Ground-state bootstrap of a triangle of double wells

On the whole of ℝ³, with ħ = 1, H = ½(p_x² + p_y² + p_z²) + V and
  V = −0.5(x² + y² + z²) + 0.25(x⁴ + y⁴ + z⁴) + 2(x²y² + x²z²) + 2(y − z)² + 0.25(x + y + z).
Bound the ground energy E₀ on both sides.

Bounds, including derived ones, are rounded outwards (lower ones down, upper ones up). Widths, growth factors and percentages come from the printed numbers, and keep two significant digits.

Expanded, V = 0.25x⁴ + 2x²y² + 2x²z² + 0.25y⁴ + 0.25z⁴ − 0.5x² + 1.5y² − 4yz + 1.5z² + 0.25x + 0.25y + 0.25z. The ground state is invariant under (y, z) → (z, y). The partial derivatives of V are
  V_x = x³ + 4xy² + 4xz² − x + 0.25
  V_y = 4x²y + y³ + 3y − 4z + 0.25
  V_z = 4x²z + z³ − 4y + 3z + 0.25
Stationarity, ⟨[H, O]⟩ = 0, gives
  O = xp_x: ⟨p_x²⟩ = ⟨x⁴⟩ + 4⟨x²y²⟩ + 4⟨x²z²⟩ − ⟨x²⟩ + 0.25⟨x⟩
  O = yp_y: ⟨p_y²⟩ = 4⟨x²y²⟩ + ⟨y⁴⟩ + 3⟨y²⟩ − 4⟨yz⟩ + 0.25⟨y⟩
  O = p_x: ⟨x³⟩ + 4⟨xy²⟩ + 4⟨xz²⟩ − ⟨x⟩ + 0.25 = 0
  O = p_y: 4⟨x²y⟩ + ⟨y³⟩ + 3⟨y⟩ − 4⟨z⟩ + 0.25 = 0
  O = xp_y − yp_x: 3⟨x³y⟩ − 3⟨xy³⟩ − 4⟨xyz²⟩ + 4⟨xy⟩ − 4⟨xz⟩ + 0.25⟨x⟩ − 0.25⟨y⟩ = 0
So E₀ = ⟨ε⟩, with ε = 0.75x⁴ + 6x²y² + 6x²z² + 0.75y⁴ + 0.75z⁴ − x² + 3y² − 8yz + 3z² + 0.375x + 0.375y + 0.375z.

Every state has ⟨O†O⟩ ≥ 0, and the ground state also has ⟨O†[H, O]⟩ ≥ 0, as O cannot lower its energy. For O = ∂_x + W, with a polynomial W, these are ⟨P⟩ ≥ 0 and ⟨N⟩ ≥ 0, where
  P = xV_x + W² − W_x, N = ½V_xx − 2WV_x + 0.5|∇W|², and likewise in the other variables.

From below:
  O = ∂_x + 0.1 + 0.8x − 0.3xy − 0.3xz: P₁ = x⁴ + 4.09x²y² + 0.18x²yz + 4.09x²z² − 0.48x²y − 0.48x²z − 0.36x² − 0.06xy − 0.06xz + 0.41x + 0.3y + 0.3z − 0.79
  O = ∂_y + 0.2 + 1.6y − 1.2z − 0.1x² − 0.2xy − 0.1xz − 0.1y² − 0.1z²: P₂ = 0.01x⁴ + 0.04x³y + 0.02x³z + 4.06x²y² + 0.04x²yz + 0.03x²z² + 0.04xy³ + 0.02xy²z + 0.04xyz² + 0.02xz³ + 1.01y⁴ + 0.02y²z² + 0.01z⁴ − 0.32x²y + 0.24x²z − 0.64xy² + 0.16xyz + 0.24xz² − 0.32y³ + 0.24y²z − 0.32yz² + 0.24z³ − 0.04x² − 0.08xy − 0.04xz + 5.52y² − 7.84yz + 1.4z² + 0.2x + 1.09y − 0.48z − 1.56
  O = ∂_z + 0.2 − 1.2y + 1.6z − 0.1x² − 0.1xy − 0.2xz − 0.1y² − 0.1z²: P₃ = 0.01x⁴ + 0.02x³y + 0.04x³z + 0.03x²y² + 0.04x²yz + 4.06x²z² + 0.02xy³ + 0.04xy²z + 0.02xyz² + 0.04xz³ + 0.01y⁴ + 0.02y²z² + 1.01z⁴ + 0.24x²y − 0.32x²z + 0.24xy² + 0.16xyz − 0.64xz² + 0.24y³ − 0.32y²z + 0.24yz² − 0.32z³ − 0.04x² − 0.04xy − 0.08xz + 1.4y² − 7.84yz + 5.52z² + 0.2x − 0.48y + 1.09z − 1.56
  ε − 0.5P₁ − 0.5P₂ − 0.5P₃ = 0.24x⁴ − 0.03x³y − 0.03x³z + 1.91x²y² − 0.13x²yz + 1.91x²z² − 0.03xy³ − 0.03xy²z − 0.03xyz² − 0.03xz³ + 0.24y⁴ − 0.02y²z² + 0.24z⁴ + 0.28x²y + 0.28x²z + 0.2xy² − 0.16xyz + 0.2xz² + 0.04y³ + 0.04y²z + 0.04yz² + 0.04z³ − 0.78x² + 0.09xy + 0.09xz − 0.46y² − 0.16yz − 0.46z² − 0.03x − 0.08y − 0.08z + 1.955
This is 1.22 plus a sum of squares, whose exact Gram matrix has size 9.
Hence E₀ ≥ 1.22.

From above:
  O = ∂_x + 3x: N₄ = −6x⁴ − 24x²y² − 24x²z² + 7.5x² + 2y² + 2z² − 1.5x + 4
  O = ∂_y + 3.1y − 0.2z: N₅ = −24.8x²y² + 1.6x²yz − 6.2y⁴ + 0.4y³z + 2x² − 17.1y² + 26yz − 1.6z² − 1.55y + 0.1z + 6.325
  O = ∂_z − 0.2y + 3.1z: N₆ = 1.6x²yz − 24.8x²z² + 0.4yz³ − 6.2z⁴ + 2x² − 1.6y² + 26yz − 17.1z² + 0.1y − 1.55z + 6.325
  −ε − 0.15N₄ − 0.15N₅ − 0.15N₆ + 0.08V_x + 0.11V_y + 0.11V_z = 0.15x⁴ + 1.32x²y² − 0.48x²yz + 1.32x²z² + 0.18y⁴ − 0.06y³z − 0.06yz³ + 0.18z⁴ + 0.08x³ + 0.44x²y + 0.44x²z + 0.32xy² + 0.32xz² + 0.11y³ + 0.11z³ − 0.725x² − 0.495y² + 0.2yz − 0.495z² − 0.23x − 0.2675y − 0.2675z − 2.4225
This is −3.56 plus a sum of squares, whose exact Gram matrix has size 10.
Hence E₀ ≤ 3.56.

Give weight 1 to x, y and z and weight 2 to each momentum. Both conditions, for all O up to a total weight, and stationarity, for products of two such O, form a semidefinite program in the moments. Its least and greatest ⟨H⟩ bound E₀, and its duals are checked exactly. The width between the bounds is relative to the zero-point energy, E₀ − min V ≈ 3.13.

constraints | free moments | lower | upper | width | seconds
⟨V⟩ with position moments only | 21 | −1.0317 | none | — | 0.03
weight 2, without ⟨O†[H, O]⟩ ≥ 0 | 18 | 1.33 | none | — | 0.04
weight 2 (13 operators) | 28 | 1.33 | 3.25 | 0.61 | 0.07
weight 3 (32 operators) | 78 | 2.083 | 2.21 | 0.041 | 0.5
weight 4 (71 operators) | 149 | 2.09783 | 2.1019 | 0.0013 | 7
weight 5 (140 operators) | 297 | 2.0980248 | 2.098045 | 6.5×10⁻⁶ | 66

Trial states give E₀ ≤ 2.374 (Hartree product) and E₀ ≤ 2.0980266 (24 oscillator states a variable). The bootstrap's upper bound passes the first at weight 3.

With constraints left out at weight 3, each bound's distance from the opposite end of the best interval, [2.0980248, 2.0980266], grows by the factor in brackets:

restriction | lower | upper
momenta appear in no product | 2.073 (×1.7) | 2.98 (×7.9)
no O above weight 2 mixes variables | 1.62 (×32) | 2.98 (×7.9)
⟨O†O⟩ only without momenta | 0.22 (×120) | 2.95 (×7.6)
⟨O†O⟩ only to weight 2 | 1.33 (×51) | 3.23 (×10)
no O of weight 3 acts on x | 1.53 (×38) | 3.17 (×9.6)

The same constraints bound other means. The further columns are uncertified.

mean of | certified at weight 3 | a loose optimum at weight 2, without ⟨O†[H, O]⟩ ≥ 0 | Hartree product state
x | [−0.17, −0.06] | −0.039 | −0.12
y | [−0.34, −0.20] | −0.070 | −0.22
x² | [0.313, 0.399] | 0.62 | 0.36
y² | [0.362, 0.462] | 0.71 | 0.27
xy | [−0.001, 0.041] | −0.0023 | 0.026
yz | [0.199, 0.300] | 0.54 | 0.050
x⁴ | [0.31, 0.47] | 1.00 | 0.36
p_x² | [0.78, 0.91] | 0.41 | 0.74

The covariance of x and y is in [−0.059, 0.029], which leaves its sign open. The variance of x is at least 0.284, so the dipole sum rule makes its polarizability at least 4 × 0.284² ≥ 0.322. A Gaussian with variances 0.34, 0.22 and 0.22, centred at (−0.11, −0.23, −0.23), gives E₀ ≤ 2.379, above the best upper bound by 9.0% of the zero-point energy.